Making a bootstrap see the offset charge of a Cooper-pair box with Josephson energy −cos φ − 0.25 cos 2φ

An island has H = 4(n − g)² + V in units of e²/2C, with V = −cos φ − 0.25 cos 2φ and offset charge g = 0.4. The phase has period 2π, and n = −i d/dφ counts Cooper pairs, with no cut-off. Bound the ground energy E₀.

Bounds, including those on the charging energy, ε and the shift, are rounded outwards (lower ones down, upper ones up). Gaps and percentages come from the printed numbers.

The charging energy is 4n² − 3.2n + 0.64. With u = exp(iφ), n − g has the same commutators as n, so squares alone can't prove more than the ground energy at g = 0. But charges are integers, which makes P = n(n − 1) nonnegative.

Subtracting
  2.4n(n − 1)
leaves the charging energy 1.6n² − 0.8n + 0.64, which is at least 0.54 for all real n. Its offset can only raise the energy, so E₀ ≥ 0.54 + min ε, where ε is the local energy of any exp F under 1.6n² + V. Take
  F = 0.6 cos φ
  ∂F = −0.6 sin φ
  ε = −0.288 − 0.04 cos φ + 0.038 cos 2φ
A sum of squares proves ε ≥ −0.34, so E₀ ≥ 0.2. On the charge states −1, 0, 1, 2,
  H = [7.84, −0.5, −0.125, 0; −0.5, 0.64, −0.5, −0.125; −0.125, −0.5, 1.44, −0.5; 0, −0.125, −0.5, 10.24],
and the vector (0.07, 1, 0.49, 0.04) gives E₀ ≤ 0.3549.

Level L imposes ⟨O†O⟩ ≥ 0 on products of up to L of V's exponentials, or up to L − 1 and one charge, and ⟨O†PO⟩ ≥ 0 on products of up to L − 1. The duals are checked exactly. The gap is the distance to the best upper bound, relative to the shift E₀(g) − E₀(0) ≈ 0.483.

L | free moments | lower bound without P | with P | gap | seconds
1 | 8 | −0.15 | 0.23 | 0.26 | 0.02
2 | 20 | −0.129267 | 0.353457 | 1.3×10⁻⁴ | 0.03
3 | 32 | −0.12926597 | 0.35351788 | 2.1×10⁻⁸ | 0.07

A trial state with |n| ≤ 30 gives E₀ ≤ 0.35351789. At g = 0, the last bound without P and a similar trial state put E₀(0) in [−0.12926597, −0.12926596], so the shift lies in [0.48278384, 0.48278386]. At level 2 the heaviest term with P is about 2.8 O†PO, with O ≈ 1 − 0.1u − 0.1u⁻¹, rounded to tenths and without any smaller terms.

kept at level 2 (selected cases) | lower bound | part of the full gain
no P | −0.1293 | 0%
only ⟨P⟩ ≥ 0 | 0.2387 | 76.2%
everything | 0.3534 | 100%

The last optimum without P has ⟨n⟩ = g and ⟨n(n − 1)⟩ = −0.21, which no integer charge allows.

As the offset varies:

g | E₀, from level 2 and a trial state
0.1 | [−0.094208, −0.094204]
0.2 | [0.008622, 0.008632]
0.3 | [0.169136, 0.169178]
0.5 | [0.453202, 0.453228]